Beyond T2 with three-electron density matrices: NHS₂, (8e, 8o)

The model geometry is planar C2v, with these bond lengths in Å: each N–S 1.63; N–H 1.03. Angle: S1–N–S2 132°. H is the Coulomb Hamiltonian of 8 electrons in the 8 natural orbitals of a ¹A₁ CASSCF/cc-pVDZ solution, with 16 inner orbitals (7 a₁, 1 a₂, 2 b₁, 6 b₂) kept full. This finite model is defined by its integrals in double precision, and its lower bounds say nothing about the continuum.

Orbitals (C2v labels; main atomic weights):
1 (a₁): σ(N–S, N–H); N 2s 61%, S 3p 21%
2 (a₁): σ(N–H); N 2p 60%, H 1s 23%
3 (b₂): σ(N–S); N 2p 56%, S 3p 42%
4 (a₂): nonbonding π; S 3p 100%
5 (b₁): π*(N–S); S 3p 71%, N 2p 26%
6 (a₁): σ*(N–S, N–H); S 3p 40%, N 2p 27%
7 (b₂): σ*(N–S); S 3p 47%, N 2p 34%
8 (a₁): σ*(N–H); H 1s 43%, N 2s 26%

The determinant Φ with occupations |22220000⟩ lies at −849.9960 hartree. E is H's lowest singlet eigenvalue, in millihartree (mEh) from there, and −E will be called the correlation energy. How much of the gap that the two-electron conditions leave do the four three-electron conditions close, and which of them matter?

Energy bounds are rounded outwards (lower ones down, upper ones up). The gaps and percentages that follow come from the printed numbers, except the last sentence's shares, which are rounded to add up to 100%.

⟨H⟩ is linear in the one- and two-electron density matrices (the moments), so its minimum under conditions that every state obeys is a lower bound, here certified in interval arithmetic. The minimizing moments are called the optimum. With annihilators a, occupations n = a†a and their total N, ⟨B†B⟩ ≥ 0 for any linear combination B of monomials aa (D), a†a† (Q) or a†a (G). For aaa (T1) or a†aa (T2), the three-electron terms cancel in ⟨B†B + BB†⟩ ≥ 0. The moments are spin-invariant, and obey the sum rules ⟨X(N − 8)⟩ = ⟨XS_z⟩ = 0 for X = 1 or a†a.

Full CI (480 ¹A₁ functions) gives a state Ψ with the leading weights |22220000⟩ 0.837, |22202000⟩ 0.128, |21120110⟩ 0.0049, |22020020⟩ 0.0037, |12120011⟩ 0.0032, |20220200⟩ 0.0031. Ψ proves E ≤ −125.5316 and is numerically exact, so a lower bound's gap to that is its own slack. With two-electron moments alone:
conditions | E ≥ | gap | gap over −E | seconds
DQG | −138.45 | 12.9184 | 10% | 0.3
DQG+T1 | −129.38 | 3.8484 | 3.1% | 0.8
DQG+T1+T2 | −125.939 | 0.4074 | 0.32% | 4.1

T1 and T2 each ask only that a sum of two squares be positive. With three-electron moments as further unknowns, each square can be held positive alone: ⟨B†B⟩ ≥ 0 for B of type aaa (D3) and a†a†a† (Q3), which add up to T1, and a†aa (E3) and a†a†a (F3), which add up to T2. The sum rules, now also with X = a†a†aa, tie the 56 electron triples to the 28 pairs. The unknowns grow from 337 to 4,431, and the new conditions are matrices of these sizes, by spatial symmetry.
operators | a₁ | a₂ | b₁ | b₂
D3, Q3, spin 1/2 | 48 | 37 | 37 | 46
D3, Q3, spin 3/2 | 10 | 15 | 15 | 16
E3, F3, spin 1/2 | 148 | 112 | 112 | 140
E3, F3, spin 3/2 | 58 | 52 | 52 | 62

Each line below adds some of them to DQG+T1+T2. An eigenvalue is the least value of a condition's mean square over B with coefficients of norm 1, and the last column has those below −10⁻⁵ of the conditions left out, at the optimum found. That optimum is uncertified. Its three-electron moments do not enter ⟨H⟩ and need not be unique, so one violated inequality can sometimes be mended at no cost, even where the whole condition cannot.
added | E ≥ | gap over −E | share of the DQG+T1+T2 gap closed | seconds | eigenvalues
D3 and Q3 | −125.939 | 0.32% | 0% | 85 | E3 −0.0045, F3 −0.0046
E3 | −125.7076 | 0.14% | 57% | 92 | D3 −0.00002, Q3 −0.00069, F3 −0.0012
F3 | −125.7186 | 0.15% | 54% | 81 | D3 −0.00099, Q3 −0.00002, E3 −0.0018
E3 and F3 | −125.5935 | 0.049% | 85% | 82 | D3 −0.00002
all four | −125.5931 | 0.049% | 85% | 102 | –

With D3 and Q3, the optimum violates F3, for example on orbitals 2 [σ(N–H)], 3 [σ(N–S)], 5 [π*(N–S)], 6 [σ*(N–S, N–H)] and 7 [σ*(N–S)]. Take B₁ = a†₃↓a†₅↑a₇↓, B₂ = a†₃↑a†₅↑a₇↑, B₃ = a†₂↓a†₅↑a₆↓ and B₄ = a†₂↑a†₅↑a₆↑.
rounded mean of | Ψ | optimum
B₁†B₁ = (1−n₃↓)(1−n₅↑)n₇↓ = n₇↓ − n₃↓n₇↓ − n₅↑n₇↓ + n₃↓n₅↑n₇↓ | 0.00787 | 0.00828
B₂†B₂ = (1−n₃↑)(1−n₅↑)n₇↑ | 0.00787 | 0.00827
B₃†B₃ = (1−n₂↓)(1−n₅↑)n₆↓ | 0.00738 | 0.00763
B₄†B₄ = (1−n₂↑)(1−n₅↑)n₆↑ | 0.00738 | 0.00763
B₁†B₂ = −(1−n₅↑)a†₃↑a†₇↓a₇↑a₃↓ | 0.00335 | 0.00344
B₁†B₃ = −(1−n₅↑)a†₂↓a†₇↓a₆↓a₃↓ | −0.00644 | −0.00705
B₁†B₄ = −(1−n₅↑)a†₂↑a†₇↓a₆↑a₃↓ | −0.00406 | −0.00427
B₂†B₃ = −(1−n₅↑)a†₂↓a†₇↑a₆↓a₃↑ | −0.00406 | −0.00428
B₂†B₄ = −(1−n₅↑)a†₂↑a†₇↑a₆↑a₃↑ | −0.00644 | −0.00704
B₃†B₄ = −(1−n₅↑)a†₂↑a†₆↓a₆↑a₂↓ | 0.00290 | 0.00293
For B = B₁ + B₂ + B₃ + B₄, the last column gives ⟨B†B⟩ = 0.00828 + 0.00827 + 0.00763 + 0.00763 + 2×0.00344 − 2×0.00705 − 2×0.00427 − 2×0.00428 − 2×0.00704 + 2×0.00293 = −0.00073, against 0.00100 in Ψ. T2 lets this pass, because the optimum's ⟨BB†⟩ is about 0.52, which makes up for it. Imposing this 4×4 block alone gains next to nothing.

With E3, the optimum violates F3, for example on orbitals 1 [σ(N–S, N–H)], 2 [σ(N–H)], 3 [σ(N–S)], 4 [nonbonding π], 5 [π*(N–S)] and 7 [σ*(N–S)]. Take B₁ = a†₅↑a†₅↓a₃↓, B₂ = a†₄↑a†₄↓a₃↓ and B₃ = a†₁↑a†₂↓a₇↓.
rounded mean of | Ψ | optimum
B₁†B₁ = n₃↓(1−n₅↑)(1−n₅↓) = n₃↓ − n₃↓n₅↑ − n₃↓n₅↓ + n₃↓n₅↑n₅↓ | 0.85329 | 0.85320
B₂†B₂ = n₃↓(1−n₄↑)(1−n₄↓) | 0.13136 | 0.13137
B₃†B₃ = (1−n₁↑)(1−n₂↓)n₇↓ | 0.00012 | 0.00014
B₁†B₂ = n₃↓a†₄↑a†₄↓a₅↓a₅↑ | −0.33398 | −0.33390
B₁†B₃ = a†₃↓a₅↓a₅↑a†₁↑a†₂↓a₇↓ = a†₁↑a†₂↓a†₃↓a₇↓a₅↓a₅↑ | 0.00004 | 0.00051
B₂†B₃ = a†₃↓a₄↓a₄↑a†₁↑a†₂↓a₇↓ = a†₁↑a†₂↓a†₃↓a₇↓a₄↓a₄↑ | −0.00003 | 0.00035
For B = 2B₁ + 5B₂ − 8B₃, the last column gives ⟨B†B⟩ = 4×0.85320 + 25×0.13137 + 64×0.00014 − 20×0.33390 − 32×0.00051 − 80×0.00035 = −0.01631, against 0.02636 in Ψ. T2 lets this pass, because the optimum's ⟨BB†⟩ is about 63, which makes up for it. Imposing this 3×3 block alone gains next to nothing.

With F3, the optimum violates E3, for example on orbitals 1 [σ(N–S, N–H)], 4 [nonbonding π], 5 [π*(N–S)], 6 [σ*(N–S, N–H)] and 8 [σ*(N–H)]. Take B₁ = a†₈↓a₄↓a₄↑, B₂ = a†₈↓a₅↓a₅↑, B₃ = a†₁↑a₈↑a₆↑ and B₄ = a†₁↓a₈↑a₆↓.
rounded mean of | Ψ | optimum
B₁†B₁ = n₄↑n₄↓(1−n₈↓) = n₄↑n₄↓ − n₄↑n₄↓n₈↓ | 0.85501 | 0.85494
B₂†B₂ = n₅↑n₅↓(1−n₈↓) | 0.13185 | 0.13177
B₃†B₃ = (1−n₁↑)n₆↑n₈↑ | 0.00042 | 0.00044
B₄†B₄ = (1−n₁↓)n₆↓n₈↑ | 0.00034 | 0.00035
B₁†B₂ = (1−n₈↓)a†₄↑a†₄↓a₅↓a₅↑ | −0.33459 | −0.33434
B₁†B₃ = a†₄↑a†₄↓a₈↓a†₁↑a₈↑a₆↑ = −a†₁↑a†₄↑a†₄↓a₈↓a₈↑a₆↑ | 0.00007 | −0.00032
B₁†B₄ = a†₄↑a†₄↓a₈↓a†₁↓a₈↑a₆↓ = −a†₁↓a†₄↑a†₄↓a₈↓a₈↑a₆↓ | 0.00007 | −0.00032
B₂†B₃ = a†₅↑a†₅↓a₈↓a†₁↑a₈↑a₆↑ = −a†₁↑a†₅↑a†₅↓a₈↓a₈↑a₆↑ | −0.00002 | −0.00069
B₂†B₄ = a†₅↑a†₅↓a₈↓a†₁↓a₈↑a₆↓ = −a†₁↓a†₅↑a†₅↓a₈↓a₈↑a₆↓ | −0.00002 | −0.00069
B₃†B₄ = −n₈↑a†₁↓a†₆↑a₆↓a₁↑ | −0.00026 | −0.00026
For B = 2B₁ + 5B₂ + 5B₃ + 5B₄, the last column gives ⟨B†B⟩ = 4×0.85494 + 25×0.13177 + 25×0.00044 + 25×0.00035 − 20×0.33434 − 20×0.00032 − 20×0.00032 − 50×0.00069 − 50×0.00069 − 50×0.00026 = −0.04784, against 0.03129 in Ψ. T2 lets this pass, because the optimum's ⟨BB†⟩ is about 49, which makes up for it. Imposing this 4×4 block alone gains next to nothing.

The optima can be compared with Ψ. In this selection, n with no arrow counts both spins, and S is an orbital's spin.
rounded mean of | Ψ | all four | DQG+T1+T2 | DQG
n₁ | 1.985 | 1.985 | 1.985 | 1.979
n₂ | 1.975 | 1.975 | 1.974 | 1.970
n₃ | 1.974 | 1.974 | 1.974 | 1.972
n₄ | 1.730 | 1.730 | 1.730 | 1.732
n₅ | 0.270 | 0.270 | 0.270 | 0.269
n₆ | 0.025 | 0.025 | 0.025 | 0.029
n₇ | 0.022 | 0.022 | 0.022 | 0.027
n₈ | 0.019 | 0.020 | 0.020 | 0.023
a†₅↑a†₅↓a₄↓a₄↑ | −0.338 | −0.338 | −0.337 | −0.335
a†₇↑a†₇↓a₃↓a₃↑ | −0.065 | −0.065 | −0.066 | −0.072
a†₆↑a†₆↓a₂↓a₂↑ | −0.060 | −0.060 | −0.061 | −0.072
S₃·S₇ | −0.006 | −0.006 | −0.006 | −0.006
S₂·S₆ | −0.005 | −0.005 | −0.005 | −0.004

So −125.5931 ≤ E ≤ −125.5316. The three-electron conditions divide the gap by about 0.4074/0.0615 = 6.6, for 25 times the run time. What is left is the sum of the certificate's squares in Ψ. In the one found, before rounding, E3 holds 49%, F3 holds 49% and the others 2%.